The C5–C6 π bond order in 4-chloroaniline from energy bounds alone

4-Chloroaniline, C₆H₆ClN, is the planar ring C(NH₂)–CH–CH–C(Cl)–CH–CH, numbered 1 to 6 in that order, with N7 on C1 and Cl8 on C4. The ring atoms lie on a circle in the yz plane, with z pointing from its centre to C1 and numbers increasing from +z towards +y, and outside bonds are radial (120° angles within substituents). Its bonds, and their symmetric copies, are C1–C2 = 1.41, C2–C3 = 1.39, C3–C4 = 1.40, C1–N7 = 1.38, C4–Cl8 = 1.76, N–H = 1.01 and C–H = 1.09 Å. Ĥ is the Coulomb Hamiltonian of 10 π electrons (56 more are frozen) in 8 orbitals: π₁² π₂² π₃² π₄² π₅² of Hartree–Fock (RHF) in cc-pVDZ, and the 3 virtual π combinations closest to the STO-3G space. Its rounded integrals define a finite-basis problem, not the continuum one. Energies are in mEh, with totals counted from E(RHF) = −744.674 Eh. The Fock levels are π₁ −548 (21% on C1), π₂ −496 (42% on Cl8), π₃ −424 (41% on Cl8), π₄ −349 (26% each on C2 and C6), π₅ −285 (25% on C4), π₆ 232 (26% each on C3 and C5), π₇ 242 (35% on C1) and π₈ 459 (20% on C1). Percentages are uncertified weights of orbitals on atoms and, below, of vectors in excitations i → a of the RHF determinant (only the largest are listed).

ψ is the lowest of 616 ¹A₁ states (in C₂v), and A is the C5–C6 π bond order, ½(u†v + v†u) summed over spin, for their atomic p_x orbitals u and v, averaged over its C₂v images. Operators are projected on these states. Atomic orbitals are the valence STO-3G functions, projected on the active orbitals and Löwdin-orthogonalized. Enclose ⟨A⟩ in ψ from the concavity of the lowest energy of Ĥ + λA, using a sharp floor under the second level and these trial states, found anew at each λ in fixed orbitals: Ritz vectors in the Hartree–Fock determinant's Krylov spaces. Bounds are rounded outwards. Widths are taken from the printed bounds; other table entries, intermediate steps and diagnostics use unrounded values.

As exceptions, the worked example's bounds on ⟨A⟩, its δ, each λ* and ratios quoted in the text come from the printed numbers. The Ritz bound U is rounded up, and Temple's L down.

Shell by shell, RHF gives 2×0.1005 (π₁) − 2×0.0107 (π₂) + 2×0.0690 (π₃) + 2×0.2497 (π₄) − 2×0.0666 (π₅) ≈ 0.684. A's spectrum lies between A₋ = −1 and A₊ = 1. With ψ as a trial state, the lowest ¹A₁ level of Ĥ + λ(A − 0.68) obeys E₀(λ) ≤ E₀(0) + λ(⟨A⟩ − 0.68). So ⟨A⟩ is enclosed by a Ritz bound U ≥ E₀(0) and Temple's L = E − σ²/(β − E) ≤ E₀(±λ), where E and σ are a trial state's mean energy and spread. β is the second level (at λ = 0, 74% π₅ → π₇) rounded down, and is proved by an untimed Cholesky factorization after lifting the lowest state. λ is in mEh.

Krylov 4 (4 functions) has U = −64.26. At λ = 100, L = −69.204 − 27.784²/(261 + 69.204) ≈ −71.55, so ⟨A⟩ ≥ 0.68 + (−71.55 + 64.26)/100 ≈ 0.607. At λ = −100, L = −62.487 − 24.452²/(266 + 62.487) ≈ −64.31, so ⟨A⟩ ≤ 0.68 + (−64.26 + 64.31)/100 ≈ 0.681.
λ | E | σ | β | L | ⟨A⟩
−500 | −81.63 | 48.1 | 211 | −89.54 | ≤ 0.731
−200 | −63.53 | 28.6 | 257 | −66.08 | ≤ 0.690
−100 | −62.49 | 24.5 | 266 | −64.31 | ≤ 0.681
−50 | −63.01 | 23.7 | 269 | −64.70 | ≤ 0.689
−20 | −63.67 | 23.8 | 270 | −65.37 | ≤ 0.736
0 | −64.27 | 24.0 | 269 | −66.00 | –
20 | −64.99 | 24.4 | 269 | −66.78 | ≥ 0.554
50 | −66.31 | 25.4 | 267 | −68.25 | ≥ 0.600
100 | −69.20 | 27.8 | 261 | −71.55 | ≥ 0.607
200 | −77.83 | 35.2 | 228 | −81.88 | ≥ 0.591
500 | −134.82 | 86.5 | 51 | −175.05 | ≥ 0.458

Summed over excited states, the uncertified curvature −E₀″(0) is χ = 2×0.0969²/335 (74% π₅ → π₇) + 2×0.162²/370 (22% π₅ → π₈) + 2×0.0598²/512 (46% π₂ → π₇) + 2×0.0893²/729 (19% π₄ π₅ → π₆ π₇) + … ≈ 0.000341. If the uncertainty δ = U − L(0) = 1.74 and χ stayed constant, ±λ would give a width of 2δ/λ + χλ, which is least, 0.069, at λ* = √(3.48/0.000341) ≈ 100. Of the actual 0.074, rounding aside, about 47% comes from curvature, 40% from the errors of L and the rest from the error of U. Upper bounds E cannot replace L: doing so at λ = ±2 would claim [0.64681, 0.64744], and miss the true 0.64627.

For each trial space, trying round λ in a range set by λ*, the excitation gap and A's spread, and with the width in units of 0.0374, the distance from RHF's 0.6837 to the uncertified true 0.6463:
trial | dimension | ms each | δ | λ* | best λ tried | lower | upper | width
RHF | 1 | <0.1 | 190 | 1100 | 200, −500 | −0.5 | A₊ | 40
Krylov 2 | 2 | 0.8 | 27 | 400 | 200, −500 | 0.43 | 0.80 | 9.9
Krylov 4 | 4 | 1 | 1.7 | 100 | ±100 | 0.607 | 0.681 | 2.0
Krylov 6 | 6 | 2 | 0.11 | 25 | ±20 | 0.637 | 0.656 | 0.51
Krylov 8 | 8 | 2 | 0.026 | 12 | ±10 | 0.6418 | 0.6506 | 0.24
Krylov 12 | 12 | 3 | 0.00021 | 1.1 | ±1 | 0.64589 | 0.64665 | 0.020

From Krylov 4 to Krylov 12, δ shrinks 8100-fold and the width 97-fold. The RHF value, 0.683693, is first excluded by Krylov 4, and Krylov 12 proves that correlation in this space lowers ⟨A⟩ by 0.03704 to 0.03781. Of the uncertified shift, −0.0374, changes of occupation (chiefly π₄ −0.073, π₅ −0.061, π₆ +0.077, π₇ +0.072 and π₈ +0.031) supply −0.0361. The other −0.0013 is off-diagonal, A_pq times the density matrix, with its largest terms from π₁–π₃ (2×0.0845×(−0.0143) ≈ −0.0024), π₅–π₇ (2×0.0377×(−0.0275) ≈ −0.0021) and π₂–π₅ (2×0.0351×0.0244 ≈ 0.0017).